Exactly solvable pieces for the SU(4) Heisenberg model on the bilayer honeycomb lattice, J = (1, 3/4)

SU(4) spins, each with four colours, sit on the infinite bilayer honeycomb lattice. Its 2D cell has four sites (A1 to A4), and A2(−1,0) is A2 shifted by (−1,0) cells. Each cell's eight bonds form two symmetry classes:
class 1, J₁ = 1: A1–A2, A1–A2(−1,0), A1–A2(0,−1), A3–A4, A3–A4(1,0), A3–A4(0,1) (in a layer, making separate nets)
class 2, J₂ = 3/4: A1–A4, A2–A3 (rungs, making dimers)
H = Σ J Pᵢⱼ counts each bond once, and Pᵢⱼ swaps two sites' colours. Bound the ground-state energy per site, e.

Decimal bounds are rounded outwards (lower ones down, upper ones up). Gaps and percentages come from the printed numbers.

Let pₖ be the mean of ⟨P⟩ over class k. The classes have 3/2 and 1/2 bonds per site, so e = (3/2)p₁ + (3/8)p₂. An operator inequality on a small piece, averaged over its symmetry copies, constrains p₁ and p₂ in any state. Minimizing e under such constraints gives a lower bound. A piece's sites are numbered as listed. The sum C of all swaps within a set equals Σ (column − row) over the boxes of its Young diagram, which has at most four rows, and subsets' diagrams combine by the Littlewood–Richardson rule. Diagrams are given by row lengths, in the order of the C terms.

Single bonds allow −1 ≤ p₁, p₂ ≤ 1, so e ≥ −15/8, with the optimum p = (−1, −1).

Stars.
(a) On the four-arm star {A1, A2, A4, A2(−1,0), A2(0,−1)}, P₁₂+P₁₃+P₁₄+P₁₅ = C(1…5) − C(2…5) has minimum −3, at [2,1³] [2,1,1] (C = −5, −2), and next −2, for example at [2,2,1] [2,2] (C = −2, 0). Its bonds 1–2, 1–4, 1–5 (class 1) and 1–3 (class 2) give 3p₁ + p₂ ≥ −3, which the last optimum's −4 violates.
By p₁ ≥ −1 and (a), e = (3/8)p₁ + (3/8)(3p₁ + p₂) ≥ −3/8 − 9/8 = −3/2, now at p = (−1, 0).

Complete multipartite pieces gain nothing, as p = (−1, 0) still satisfies the one inequality kept for these pieces: 2p₁ + 2p₂ ≥ −4, from equal weights on the square {A1, A3, A2, A4} (opposite corners first).

Trial states give upper bounds.
A group of n sites, antisymmetrized in n colours, has P = −1 inside. Between groups of n and m sites with s colours in common, ⟨P⟩ = s/(nm).
Colour {A1, A2(0,−1)} with 1,2, {A2, A1(0,1)} with 3,4, {A3, A4(0,1)} with 1,2 and {A4, A3(0,−1)} with 3,4, and repeat by (1,0) and (1,−2). Then p₁ = (4 × (−1) + 8 × 0)/12 = −1/3 and p₂ = 0, so e ≤ −1/2 = −0.5.
Colour {A1, A2, A3, A4} with 1,2,3,4, and repeat in every cell. Then p₁ = (2 × (−1) + 4 × 1/4)/6 = −1/6 and p₂ = −1, so e ≤ −5/8 = −0.625.
Random colours have e = 15/32, and the second state gains 35/32 on that.

Each row keeps the pieces above it, except in the last column. Gaps run from the exact fractions above to the −5/8 of the second state, relative to that gain.
pieces added | inequalities kept for these pieces (the strongest for each left side) | e ≥ | gap | e ≥ from these and single bonds
single bonds | 4 | −1.8750 | 114% | −1.8750
stars | 4 | −1.5000 | 80% | −1.5000
complete multipartite pieces | 1 | −1.5000 | 80% | −1.8750
Of the inequalities kept in all rows together, three aren't printed above, as no bound in the table needs them.

So −1.5000 ≤ e ≤ −0.6250. The second state leaves slack 5/6 in p₁ ≥ −1 and 3/2 in (a). Multiplied by 3/8 and 3/8, that is 36% and 64% of the gap of 7/8. With e ≤ −5/8, single bonds and the lettered inequalities force p₁ ≤ −0.166. Separable pairs have p₁ ≥ 0, so there are entangled bonds in class 1.

Varying J₂ alone needs no new inequality. The bound is then a broken line:
J₂ | optimal p | e ≥
0 to 1 | (−1, 0) | −3/2
1 to 2 | (−2/3, −1) | −1 − (1/2)J₂